He₂³⁺ at a bond length of 15, lowest πg state: finding a lower bound with a short, complete proof

An electron moves around two fixed nuclei on the z axis: A, of charge 2, at z = −7.5, and B, of charge 2, at z = 7.5. Its distances are a from A and b from B. E is the lowest level with angular momentum 1 about the z axis that is odd in z. In atomic units, without the constant Coulomb energy between A and B,
  H = −∇²/2 + V, with V = −2/a − 2/b.
A large variational calculation gives a computed E, which guides the searches but is not used in the proofs. The task is to prove a lower bound without a basis set, and to find an upper bound.

The configurations are |a − b| ≤ 15 ≤ a + b. Let c = (a² + b² − 225)/(2ab), the cosine of the angle between the directions to A and B. Also z = (a² − b²)/30. The lowest state is unique and has no nodes beyond those that its symmetry forces, so it is χ times a function of a and b that is symmetric in a and b, where χ = (x + iy)z. As ∇²χ = 0, ∇²(χf) = χΔf, where Δf = ∇²f + 2∇χ·∇f/χ. Then
  |∇a|² = 1, |∇b|² = 1, ∇a·∇b = c, Δa = 15/(az) + 6/a, Δb = 6/b − 15/(bz).

The local energy of φ = χ exp(−S) is
  W = Hφ/φ = V + ΔS/2 − |∇S|²/2.
For any state ψ of this form, integration by parts gives ⟨ψ|H − W|ψ⟩ = ∫|∇ψ − ψ∇φ/φ|²/2 ≥ 0, so E ≥ inf W (Barta's inequality). Here S must be finite inside the region. It may have cusps, but no kink across a surface, which would add a delta function to W. To be checked by hand, the proof must be short, so allow at most 25 terms in the numerator of W minus a constant, as one fraction in a and b. Limits are for ε → 0⁺. Proved bounds are rounded outwards, the window comes from the printed bounds, and its percentage is rounded up.

A beam search adds simple terms to S one at a time, within that limit, with constants sized from the variational calculation. At each step it keeps up to three forms of S, judged by their gap to the computed E and the length of the numerator, and in all it tries only a few. The steps below retrace the winning form, and show in hindsight that all but the last fall short of the final bound. Each new term is compared with others that are picked afterwards, from those that do clearly worse, or from the best few of those that are too long for the search.

Start with S = α(a + b), for which
  W = 15α/(2az) − 15α/(2bz) + (3α − 2)/a + (3α − 2)/b − α² − α²c.
A search over simple configurations finds a few that bound inf W from above.
  At a = 15 + ε, b = ε (at B), εW tends to C₁ = 2α − 2, which must not be negative.
  At a = 16, b = 1 (on the axis, on the side of B), W is W₁ = −2α² + 321α/136 − 17/8.
So inf W ≤ W₁ + C₁ = −2α² + 593α/136 − 33/8, which is concave. Whatever the coefficients, that is at most −1.7.

Some candidates for a term βf, with all the coefficients optimized (computed):
  f | terms in the numerator | best β | inf W
  ab | 19 | no gain (meaning under about 1% of what is left to gain)
  ln(100 + ab) | 28 | 7.2 | −0.73
  ab/(a + b) | 22 | 1.0 | −0.69
  ln(10 + a + b) | 21 | 2.6 | −1.76
The winning form has f = ab/(a + b), for which Δf = −6(75 − a² + ab − b²)/(ab(a + b)), so that S = α(a + b) + βab/(a + b).
The optimum has α ≈ 0.156 and β ≈ 1.03. To leave room to round the coefficients, aim for E ≥ −0.7. No short proof of that is found, nor of E ≥ −0.71, so settle for E ≥ −0.74.

Round the coefficients to fractions one at a time, optimizing the rest again. Repeat with larger denominators, and keep the shortest proof found. With S = (a + b)/5 + ab/(a + b),
  ∂S/∂a = 1/5 + b/(a + b) − ab/(a + b)² = (a² + 2ab + 6b²)/(5(a + b)²)
  ∂S/∂b = 1/5 + a/(a + b) − ab/(a + b)² = (6a² + 2ab + b²)/(5(a + b)²)
  ΔS = −18(150 − 2a² + ab − 2b²)/(5ab(a + b))
Multiply W + 0.74 by D = 50ab(a + b)⁴, which is positive, one part at a time:
  D(V + 0.74) = −100a⁵ − 500a⁴b − 1000a³b² − 1000a²b³ − 500ab⁴ − 100b⁵ + 37a⁵b + 148a⁴b² + 222a³b³ + 148a²b⁴ + 37ab⁵
  DΔS/2 = −13500a³ − 40500a²b − 40500ab² − 13500b³ + 180a⁵ + 450a⁴b + 450a³b² + 450a²b³ + 450ab⁴ + 180b⁵
  D|∇S|²/2 = ab(a² + 2ab + 6b²)² − (225 − a² − b²)(6a² + 2ab + b²)(a² + 2ab + 6b²) + ab(6a² + 2ab + b²)²
    = −1350a⁴ − 3150a³b − 9225a²b² − 3150ab³ − 1350b⁴ + 6a⁶ + 51a⁵b + 75a⁴b² + 60a³b³ + 75a²b⁴ + 51ab⁵ + 6b⁶
  N = D(W + 0.74) = −13500a³ − 40500a²b − 40500ab² − 13500b³ + 1350a⁴ + 3150a³b + 9225a²b² + 3150ab³ + 1350b⁴ + 80a⁵ − 50a⁴b − 550a³b² − 550a²b³ − 50ab⁴ + 80b⁵ − 6a⁶ − 14a⁵b + 73a⁴b² + 162a³b³ + 73a²b⁴ − 14ab⁵ − 6b⁶
Using the symmetry, put a = 15/2 + 15v/2 + w and b = 15/2 − 15v/2 + w, with 0 ≤ v ≤ 1 and w ≥ 0. Then
  N = 35121093.75 + 34235156.25w − 91125000v² + 12052968.75w² − 58092187.5v²w + 2115000w³ + 71191406.25v⁴ − 13643437.5v²w² + 205350w⁴ + 14238281.25v⁴w − 1404000v²w³ + 11020w⁵ + 949218.75v⁴w² − 53550v²w⁴ + 268w⁶
Rounding each coefficient down gives N ≥ 4Q, where
  Q = 8775000 + 8550000w − 22800000v² + 3000000w² − 14525000v²w + 527500w³ + 17775000v⁴ − 3425000v²w² + 51250w⁴ + 3550000v⁴w − 352500v²w³ + 2750w⁵ + 237250v⁴w² − 13400v²w⁴ + 67w⁶
    Its terms come closest to cancelling near v² = 1, w = 1.9, so try simple squares, including some that are small there, and choose among them by linear programming:
    = 200w(1775 + 240w + 13w²)(w − 2v²)² + 21200v²(7w − 13v²)² + 150000(5 − 6v²)² + 7000(14 − 15v²)² + 100(1 − v²)(25750w + 29533w² + 1709w³ + 200v⁴ + 30w⁴ + 104v²w³) + 250(1 − v²)²(23900w + 320v² + 181w²) + 10940000(1 − v²)³/3 + 19000/3 + 1450w² + 1600w³ + 250w⁴ + 13400v⁴w + 150w⁵ + 11600v⁶/3 + 67w⁶
In the final forms, every term is a product of squares and of factors that are nonnegative in the allowed ranges, so W ≥ −0.74 everywhere, and E ≥ −0.74.

For an upper bound, try ψ = χP exp(−S), with S = α(a + b) and P a polynomial. With the parameters optimized (computed), a constant polynomial gives −0.484.
For one more term in it, eight candidates are tried. The best, and a few of those that do clearly worse, would give:
  (a − b)²: −0.593
  a³ + b³: −0.580
  a + b: −0.484
  a⁴ + b⁴: −0.589
  (a − b)⁴: −0.625
Keep (a − b)⁴.

Take S = 4(a + b)/7 and P = 122 + (a − b)⁴. By the variational principle E ≤ ⟨WP² + |∇P|²/2⟩/⟨P²⟩, where ⟨X⟩ is the mean of X with weight |χ|² exp(−2S). Here
  W = V + ΔS/2 − |∇S|²/2 = 30/(7az) − 30/(7bz) − 2/(7a) − 2/(7b) − 16(1 + c)/49
  P² = 14884 + 244a⁴ − 976a³b + 1464a²b² − 976ab³ + 244b⁴ + a⁸ − 8a⁷b + 28a⁶b² − 56a⁵b³ + 70a⁴b⁴ − 56a³b⁵ + 28a²b⁶ − 8ab⁷ + b⁸
  |∇P|²/2 = 8(15 + a − b)(15 − a + b)(a − b)⁶/(ab)
Put a = 7.5(λ + μ) and b = 7.5(λ − μ). The volume element times |χ|² is proportional to λ²μ²(1 − μ²)(λ² − 1)(λ² − μ²), with μ from −1 to 1 and λ from 1 to ∞. Every integrand is then a polynomial times exp(−kλ), and the integrals Aₙ of λⁿ exp(−kλ) obey Aₙ = A₀ + nAₙ₋₁/k.
With the exact means, ⟨P²⟩ ≈ 176300000 and ⟨WP² + |∇P|²/2⟩ ≈ −110200000, which proves E ≤ −0.625.

Together, −0.74 ≤ E ≤ −0.625, a window of 0.115. The continuum for this symmetry starts at 0, so the state is bound, and the window is at most 19% of its binding energy.